Order of two Bloch levels at K in a hexagonal lattice with space group P6₃mc

A particle in the infinite continuum has H = −∇² + V, with

V = 0.2 C₁ − 0.1 C₂
C₁ = [sin x − sin y − sin(x − y)] cos z
C₂ = [cos x + cos y + cos(x − y)] sin 2z

The coordinates are the phases bᵢ·r of the cell's reciprocal basis, so ∇² = ∂x² + ∂x∂y + ∂y² + 0.5∂z², with energies in units of ħ²b₁²/2m. Reciprocal vectors G = (h, j, l) have integer entries, and |G|² = h² + hj + j² + 0.5l².

At Bloch vectors ±k, with k = (1/3, 1/3, 0), sector A is even under (x, y, z) → (x, x − y, z), and odd under (−x, −x + y, z + π). Sector B is even under (−x, −x + y, z + π), and odd under (−x + y, y, z). Bound their lowest levels, E_A and E_B, and Δ = E_B − E_A.

Bounds are rounded outwards (lower ones down, upper ones up), and each term in a sum's upper bound is rounded up. Percentages, and bounds on Δ for this V, come from the printed numbers.

Term by term V ≥ −(0.2×3 + 0.1×3) = −0.9, and subdividing the cell proves V ≥ v = −0.587.

Sector A has symmetrized waves of kinetic energy 1/3, 5/6, 5/6, …, of which eleven are needed.

function | kinetic energy t | mean square
f₁ = sin(2x/3 − y/3) + sin(x/3 + y/3) | 1/3 | 1
f₂ = cos(2x/3 − y/3) cos z + cos(x/3 + y/3) cos z | 5/6 | 1/2
f₃ = cos(x/3 − 2y/3) cos z | 5/6 | 1/4
f₄ = cos(4x/3 − 2y/3) cos z + cos(2x/3 + 2y/3) cos z | 11/6 | 1/2
f₅ = cos(2x/3 − 4y/3) cos z | 11/6 | 1/4
f₆ = sin(2x/3 − y/3) sin 2z + sin(x/3 + y/3) sin 2z | 7/3 | 1/2
f₇ = cos(5x/3 − y/3) cos z + cos(4x/3 + y/3) cos z | 17/6 | 1/2
f₈ = cos(5x/3 − 4y/3) cos z + cos(x/3 + 4y/3) cos z | 17/6 | 1/2
f₉ = sin(4x/3 − 2y/3) sin 2z + sin(2x/3 + 2y/3) sin 2z | 10/3 | 1/2
f₁₀ = sin(5x/3 − y/3) sin 2z + sin(4x/3 + y/3) sin 2z | 13/3 | 1/2
f₁₁ = sin(5x/3 − 4y/3) sin 2z + sin(x/3 + 4y/3) sin 2z | 13/3 | 1/2

C₁f₁ = (1/2) f₂ − f₃ + (1/2) f₄ − f₅ − (1/2) f₇ + (1/2) f₈
C₂f₁ = −(1/2) f₆ + (1/2) f₉ + (1/2) f₁₀ + (1/2) f₁₁
Vf₁ = 0.1 f₂ − 0.2 f₃ + 0.1 f₄ − 0.2 f₅ + 0.05 f₆ − 0.1 f₇ + 0.1 f₈ − 0.05 f₉ − 0.05 f₁₀ − 0.05 f₁₁

So f₁ has energy θ = 1/3, and squared couplings (after normalization) w₂ = 0.1²/2 = 0.005, w₃ = 0.2²/4 = 0.01, w₄ = 0.1²/2 = 0.005, w₅ = 0.2²/4 = 0.01, w₆ = 0.05²/2 = 0.00125, w₇ = 0.1²/2 = 0.005, w₈ = 0.1²/2 = 0.005, w₉ = 0.05²/2 = 0.00125, w₁₀ = 0.05²/2 = 0.00125 and w₁₁ = 0.05²/2 = 0.00125. W = V − v is nonnegative with mean 0.587 in f₁, so Cauchy–Schwarz gives W ≥ |Wf₁⟩⟨Wf₁|/⟨f₁, Wf₁⟩ (Aronszajn). This rank-one term lifts the lowest level of −∇² + v from −761/3000 to at least E, for any E between that and the next level, 739/3000, at which Σ w/(t + v − E) ≤ 0.587²/(E + 761/3000) − 0.587. At E = 0.17 the left side is 0.015/(229/3000) + 0.015/(3229/3000) + 0.00125/(4729/3000) + 0.01/(6229/3000) + 0.00125/(7729/3000) + 0.0025/(10729/3000) ≤ 0.197 + 0.014 + 0.001 + 0.005 + 0.001 + 0.001 = 0.219 and the right is at least 0.226, so E_A ≥ 0.17. V averages 0 in f₃, so f₁ + u f₃ has energy (1/3 − 0.1 u + (5/24) u²)/(1 + 0.25 u²), and u = 0.39 gives E_A ≤ 0.32.

Sector B starts at t = 1/3, 4/3, 7/3, …, of which five are needed.

function | t | mean square
g₁ = sin(2x/3 − y/3) − sin(x/3 − 2y/3) − sin(x/3 + y/3) | 1/3 | 3/2
g₂ = [sin(2x/3 − y/3) − sin(x/3 − 2y/3) − sin(x/3 + y/3)] sin 2z | 7/3 | 3/4
g₃ = [cos(5x/3 − 4y/3) − cos(5x/3 − y/3) − cos(4x/3 − 5y/3) + cos(4x/3 + y/3) + cos(x/3 − 5y/3) − cos(x/3 + 4y/3)] cos z | 17/6 | 3/2
g₄ = [sin(4x/3 − 2y/3) − sin(2x/3 − 4y/3) − sin(2x/3 + 2y/3)] sin 2z | 10/3 | 3/4
g₅ = [sin(5x/3 − 4y/3) + sin(5x/3 − y/3) − sin(4x/3 − 5y/3) − sin(4x/3 + y/3) − sin(x/3 − 5y/3) − sin(x/3 + 4y/3)] sin 2z | 13/3 | 3/2

C₁g₁ = (1/2) g₃
C₂g₁ = g₂ − g₄ + (1/2) g₅
Vg₁ = −0.1 g₂ + 0.1 g₃ + 0.1 g₄ − 0.05 g₅

Here θ = 1/3, and w₂ = 0.1²/2 = 0.005, w₃ = 0.1² = 0.01, w₄ = 0.1²/2 = 0.005 and w₅ = 0.05² = 0.0025. Now W has mean 0.587, and E = 0.321 lies between −761/3000 and 2239/3000. The sum is 0.005/(1069/750) + 0.01/(722/375) + 0.005/(1819/750) + 0.0025/(2569/750) ≤ 0.0036 + 0.0052 + 0.0021 + 0.0008 = 0.0117, against 0.587²/(431/750) − 0.587 ≥ 0.0125, so E_B ≥ 0.321. V averages 0 in g₃, so g₁ + u g₃ has energy (1/3 + 0.2 u + (17/6) u²)/(1 + u²), and u = −0.04 gives E_B ≤ 0.330.

So far 0.001 ≤ Δ ≤ 0.16, which already puts A lower. Now let P project on a sector's n functions of least kinetic energy, listed above or not. Ritz's upper bound ignores the rest. Schur's lower bound keeps the couplings to them, but lowers V to −0.587 among them. Aronszajn's lowers W = V + 0.587 ≥ 0 to WP(PWP)⁻¹PW, and also bounds the second level, which Temple's inequality needs.

sector | n | Ritz (upper) | Schur | Aronszajn | Temple | (upper − best lower)/splitting | time
A | 1 | 0.34 | 0.15 | 0.17 | no bound | 466% | 3 ms
A | 5 | 0.305 | 0.280 | 0.281 | 0.222 | 66% | 3 ms
A | 15 | 0.2935 | 0.2867 | 0.2869 | 0.2627 | 18% | 4 ms
A | 42 | 0.288155 | 0.288099 | 0.288100 | 0.287542 | 0.15% | 8 ms
A | 93 | 0.28810525 | 0.28810470 | 0.28810470 | 0.28809427 | 0.0015% | 20 ms
B | 1 | 0.334 | 0.321 | 0.322 | 0.278 | 33% | 3 ms
B | 5 | 0.3309 | 0.3228 | 0.3230 | 0.3130 | 22% | 3 ms
B | 12 | 0.324560 | 0.324545 | 0.324545 | 0.324477 | 0.041% | 3 ms
B | 29 | 0.3245488 | 0.3245465 | 0.3245465 | 0.3245295 | 0.0063% | 4 ms
B | 69 | 0.32454673 | 0.32454672 | 0.32454672 | 0.32454671 | 2.7×10⁻⁵% | 10 ms

Hence 0.03644147 ≤ Δ ≤ 0.03644203, and A is lower. The table's percentages take the splitting as 0.03644175. Among all the levels at this k (uncertified), E_A is shared by bands 1 and 2 and E_B is band 3.

First-order perturbation theory gives Δ = 0, missing the splitting. Second order gives 1/3 − 0.015/0.5 − 0.015/1.5 − 0.00125/2 − 0.01/2.5 − 0.00125/3 − 0.0025/4 ≈ 0.2876667 for A, which is provably too low, by about 1.2% of |Δ|. For B it gives 1/3 − 0.005/2 − 0.01/2.5 − 0.005/3 − 0.0025/4 ≈ 0.3245417, which is provably too low, by about 0.014% of |Δ|.

With λV in place of V, the two unrounded second-order sums predict Δ ≈ 0.036875 λ².

λ | predicted | certified Δ
−1 | 0.0369 | [0.0364, 0.0365]
0.25 | 0.00230 | [0.00230, 0.00231]
0.5 | 0.00922 | [0.00919, 0.00920]
1 | 0.0369 | [0.0364, 0.0365]
2 | 0.148 | [0.140, 0.141]
4 | 0.590 | [0.485, 0.486]